Model of an ion on its second red and first blue sidebands: lowest level of a sector

A doublet (σz = ±1, σ₊ = σ₋† = |↑⟩⟨↓|) couples to an untruncated oscillator a. In units of a's quantum,
H = a†a + 0.1σz + 0.2(a²σ₊ + a†²σ₋) + 0.4(a†σ₊ + aσ₋).
Enclose the lowest energy E among the states that H connects to |0,↓⟩ (no quanta).

Bounds are rounded outwards (lower ones down, upper ones up). Gaps, misses and percentage errors come from the printed numbers.

a²σ₊ annihilates |0,↓⟩, and a†σ₊ and a†²σ₋ alternately generate |0,↓⟩, |1,↑⟩, |3,↓⟩, |4,↑⟩, |6,↓⟩, …. In this chain d(n) = ⟨n|H|n⟩ and β(n) = ⟨n−1|H|n⟩², counting sites from 0.
|3j,↓⟩: d(2j) = 3j − 0.1, β(2j) = 0.04(3j)(3j−1).
|3j+1,↑⟩: d(2j+1) = (3j+1) + 0.1 = 3j + 1.1, β(2j+1) = 0.16(3j+1).
Thus d = −0.1, 1.1, 2.9, 4.1, 5.9, 7.1, 8.9, 10.1, … and β = 0, 0.16, 0.24, 0.64, 1.2, 1.12, 2.88, 1.6, ….

For any weight q > 0, a link can lower the energy by at most qψ(n)² + (β/q)ψ(n−1)², by a completed square. So H ≥ diag R, with R(n) = d(n) − q(n) − β(n+1)/q(n+1) and q(0) = 0. The weights q(2j) = 0.8(3j) and q(2j+1) = 0.8(3j+1) give
R(2j) = 3j − 0.1 − 0.8(3j) − 0.2 = 0.6j − 0.3,
R(2j+1) = 3j + 1.1 − 0.8(3j+1) − 0.05(3j+2) = 0.45j + 0.2.
So R = −0.3, 0.2, 0.3, 0.65, 0.9, … and E ≥ R(0) = −0.3.

Now keep sites 0 to 3 exact. Beyond site 3, R(n) ≥ R(4) = 0.9 ≥ x = −0.2284, so there the pivots of H − x, eliminated inwards by p(n) = d(n) − x − β(n+1)/p(n+1), are at least q(n). From q(4) = 4.8, rounding down:
p(3): 4.3284 − 1.2/4.8 → 4.0784
p(2): 3.1284 − 0.64/4.0784 → 2.9714
p(1): 1.3284 − 0.24/2.9714 → 1.2476
p(0): 0.1284 − 0.16/1.2476 → 0.0001
All are positive, so E ≥ −0.2284. The state ψ = (100, −32, 5, −1) has Σψ² = 11050 and Σdψ² = −1000 + 1126.4 + 72.5 + 4.1 = 203, and the links subtract 2(3200√0.16 + 160√0.24 + 5√0.64) ≥ 2724.7, so ⟨H⟩ ≤ (203 − 2724.7)/11050 ≤ −0.2282.

The coupling lowers the level by S = d(0) − E ≈ 0.128. Each row is a separate certificate, whose pivots keep more digits than the worked ones.
last site kept | lower (pivots) | upper (chain cut there) | gap/S | time
1 | −0.2301 | −0.2211 | 0.070 | 3 ms
2 | −0.22837 | −0.22788 | 0.0038 | 3 ms
3 | −0.228258 | −0.228235 | 1.8e-4 | 3 ms
4 | −0.22825339 | −0.22825275 | 5.0e-6 | 4 ms
5 | −0.228253259 | −0.228253229 | 2.3e-7 | 2 ms

The bound −0.3 misses by 56% of S, of which 67% is ⟨R⟩ − R(0) and 33% the dropped squares. Uncertified, ⟨a†a⟩ ≈ 0.101 and ⟨σz⟩ ≈ −0.814.

Second-order perturbation theory about site 0 gives −0.1 − 0.16/1.2 ≈ −0.233333, which is too low by 4.0% of S. Fourth order adds (0.16/1.2²)(0.16/1.2 − 0.24/3) ≈ 0.005926, and the sum, −0.227407, is too high by 0.66% of S.

With the couplings scaled by λ, new round weights, and the miss and S taken from each row's upper bound:
λ | bound from the least R | E | its miss/S
0.25 | −0.11250 | [−0.10832, −0.10831] | 50%
0.5 | −0.1500 | [−0.1330, −0.1329] | 52%
1.5 | −0.500 | [−0.379, −0.378] | 44%
2 | −0.900 | [−0.579, −0.578] | 67%
3 | −2.35 | [−1.19, −1.18] | 108%